Weighted clusters for the spin-1/2 Heisenberg model in a field on the triangle-decorated body-centred cubic lattice, J = (1, 1), h = 1.2

Spins 1/2 sit on the infinite body-centred cubic lattice with an extra site joined to both ends of every bond. Its 3D cell has five sites (A, B1 to B4), and A(1,0,0) is A shifted by (1,0,0) cells. Each cell's twelve bonds form two symmetry classes:
class 1, J₁ = 1: A–A(1,0,0), A–A(0,1,0), A–A(0,0,1), A–A(1,1,1) (original bonds, making a connected net)
class 2, J₂ = 1: A–B1, A–B1(0,0,−1), A–B2, A–B2(1,0,0), A–B3, A–B3(−1,−1,−1), A–B4, A–B4(0,1,0) (making a connected net)
H = Σ J Sᵢ·Sⱼ − h Σ Sᶻᵢ counts each bond once, with h = 1.2 and ħ = 1. Bound the ground-state energy per site, e.

Bounds are rounded outwards (lower ones down, upper ones up), and the levels in the term-by-term sum down; a tiny safety margin can shift even round values. Gaps and percentages come from the printed numbers.

Let c₁, c₂ be the means of ⟨S·S⟩ over each class and m(A), m(B) those of ⟨Sᶻ⟩ over each letter's sites. Then e = 0.8 c₁ + 1.6 c₂ − 0.24 m(A) − 0.96 m(B). Let each bond take the field 0.075 |J| from an A site and 0.6 |J| from a B site. One bond splits by its total Sᶻ, with levels −0.75, 0.25, 0.175, 0.325 in class 1; −0.25 ± √(0.5² + 0.2625²), −0.0875, 0.5875 in class 2. Term by term, e ≥ −(4/5) × 0.75 − (8/5) × 0.8148 > −1.9037.

Any state bounds e from above. These repeat a unit along the given cell vectors, perhaps with commuting or disjoint gates on top, so that interval arithmetic can evaluate them on the infinite lattice.
optimized unit | repeated by | e ≤
ten unentangled spins | (1,1,0) (1,0,1) (0,1,1) | −0.7289
ten spins with 24 commuting gates exp(−iθSᶻSᶻ), one a bond, in local axes | (1,1,0) (1,0,1) (0,1,1) | −0.7808
one 10-site cluster | (1,1,0) (1,0,1) (0,1,1) | −0.7543
one 16-site and four 1-site clusters joined by three 4-site gates | (1,1,2) (1,−1,0) (0,1,−1) | −0.7682

For Anderson's cluster bound, spread one cell's total couplings, 4 for c₁, 8 for c₂, −1.2 for m(A) and −4.8 for m(B), over the matching terms in a cluster, to make an operator W. Averaged over its symmetry copies, ⟨W⟩ = 5e in the ground state, so e ≥ λ/5 for its lowest eigenvalue λ. The weights can be tuned, and other terms added with weights that cancel over equivalent places, since neither changes that average. These are six of 50 clusters tried with tuned weights, each the best trade-off of bound and simplicity in its size range, except V, picked as a weaker contrast:
I, B1 with its two neighbours and two further sites: B1, A, A(0,0,1), A(0,0,−1), A(0,0,2)
II, a class-2 bond with five of its 15 neighbours: A, B1, A(0,0,1), B2, A(−1,0,0), B2(1,0,0), A(1,0,0)
III, a class-2 bond with seven of its 15 neighbours: A, B1, A(0,0,1), B2, A(−1,0,0), B2(1,0,0), A(1,0,0), B1(0,0,−1), A(0,0,−1)
IV, A with ten of its 16 neighbours: A, B2, A(−1,0,0), B2(1,0,0), A(1,0,0), B1, B4(0,1,0), B3(−1,−1,−1), A(0,1,0), A(0,0,1), A(−1,−1,−1)
V, a class-1 bond with ten of its 29 neighbours: A, A(1,0,0), B2, B2(2,0,0), A(−1,0,0), A(2,0,0), B3, B4, B1(1,0,0), B1(0,0,−1), B3(0,−1,−1), B4(1,1,0)
VI, A with 13 of its 16 neighbours: A, B2, A(−1,0,0), B2(1,0,0), A(1,0,0), B1, B4(0,1,0), B3(−1,−1,−1), A(0,1,0), A(0,0,1), A(−1,−1,−1), B3, B4, B1(0,0,−1)

The table has certified lower bounds on e, with the number of free weights in brackets. The gap is from a row's best bound to the best trial state's energy, relative to that energy's magnitude, 0.7808.
cluster | sites | bonds by class | equal weights | tuned weights | added pair terms | added three-site terms | gap | seconds
I | 5 | 3+2 | −1.2357 | −0.9564 (2) | −0.9539 (4) | −0.9537 (5) | 22% | 0.1
II | 7 | 3+6 | −0.9248 | −0.9015 (12) | −0.9013 (32) | −0.9013 (83) | 15% | 0.3
III | 9 | 4+8 | −0.8966 | −0.8711 (2) | −0.8711 (4) | −0.8711 (5) | 12% | 0.9
IV | 11 | 5+10 | −0.8777 | −0.8523 (12) | −0.8523 (38) | −0.8523 (127) | 9.2% | 3
V | 12 | 3+10 | −1.0341 | −0.9405 (5) | −0.9340 (13) | −0.9318 (22) | 19% | 5
VI | 14 | 5+13 | −0.9200 | −0.8506 (14) | −0.8432 (60) | not run | 8.0% | 27
On VI, tuned weights close 50% of the gap from −0.9200 and added pair terms 5.3%. The 11 sites of IV beat the 12 of V by 0.0795.

Number the sites of IV from 1 to 11. Each row's terms share its weight evenly.
for | terms | equal weight | mean in a ground state of that W | tuned weight
c₁ | 1–3 | 0.8 | −0.245 | 0.8
c₁ | 1–5 | 0.8 | −0.245 | 0.8
c₁ | 1–9, 1–10, 1–11 | 2.4 | −0.245 | 2.4
c₂ | 1–2 | 0.8 | 0.003 | 1
c₂ | 1–4 | 0.8 | 0.003 | 1
c₂ | 1–6, 1–7, 1–8 | 2.4 | 0.003 | 2.9
c₂ | 2–3 | 0.8 | −0.422 | 0.6
c₂ | 4–5 | 0.8 | −0.422 | 0.6
c₂ | 6–10, 7–9, 8–11 | 2.4 | −0.422 | 1.9
m(A) | 1 | −0.2 | −0.016 | −0.7
m(A) | 3 | −0.2 | −0.325 | −0.1
m(A) | 5 | −0.2 | −0.325 | −0.1
m(A) | 9, 10, 11 | −0.6 | −0.325 | −0.3
m(B) | 2 | −0.96 | 0.428 | −0.9
m(B) | 4 | −0.96 | 0.428 | −0.9
m(B) | 6, 7, 8 | −2.88 | 0.428 | −3
Equal weights let c₂ be −0.422 on 2–3 but 0.003 on the equivalent 1–4. Tuning gives these two terms the weights 0.60 and 1.0, and both means become −0.163 in a mixture of the tuned W's lowest states. For total Sᶻ = −1/2, 1/2, 3/2, 5/2, 7/2, W's lowest levels are −3.9401, −4.2606, −4.2631, −4.2531, −4.2348, and no other sector goes below the least of them. With these rounded weights, interval Cholesky factorization proves W ≥ −4.2632, so e ≥ −0.8527. The table's −0.8523 comes from a separate certificate, with the weights tuned to seven decimals.

The best lower bound is the table's entry for VI with added pair terms, whose certificate isn't printed. So −0.8432 ≤ e ≤ −0.7808, which is 0.0519 to 0.1143 below the unentangled state's −0.7289.
uncertified mean | optimum of cluster VI | best trial state | difference × coefficient in e
c₁ | −0.2395 | −0.1701 | 0.0555
c₂ | −0.1440 | −0.1359 | 0.0130
m(A) | −0.1702 | −0.1862 | 0.0038
m(B) | 0.4812 | 0.4916 | −0.0100
The last column adds up to 0.0623, which differs from cluster VI's gap of 0.0624 owing to rounding.

Retuning cluster IV, without added terms, at other values of h gives these bounds, beside its uncertified means:
h | e ≥ | c₁ | c₂ | m(A) | m(B)
0.45 | −0.6060 | −0.11 | −0.24 | −0.22 | 0.44
0.7 | −0.6849 | −0.16 | −0.21 | −0.21 | 0.46
0.95 | −0.7673 | −0.20 | −0.18 | −0.19 | 0.47
1.45 | −0.9391 | −0.24 | −0.15 | −0.17 | 0.48
1.7 | −1.0279 | −0.27 | −0.12 | −0.13 | 0.48
2.2 | −1.2124 | −0.31 | −0.09 | −0.07 | 0.49
Used as a trial state at another h, the original ground state has energy e + (−0.2 m(A) − 0.8 m(B))(h − 1.2), which can't be below that row's bound. Since e ≤ −0.7808, h = 2.2 gives 0.2 m(A) + 0.8 m(B) ≤ (−1.2124 + 0.7808)/(−1) ≤ 0.432 and h = 0.45 gives 0.2 m(A) + 0.8 m(B) ≥ (−0.6060 + 0.7808)/0.75 ≥ 0.233.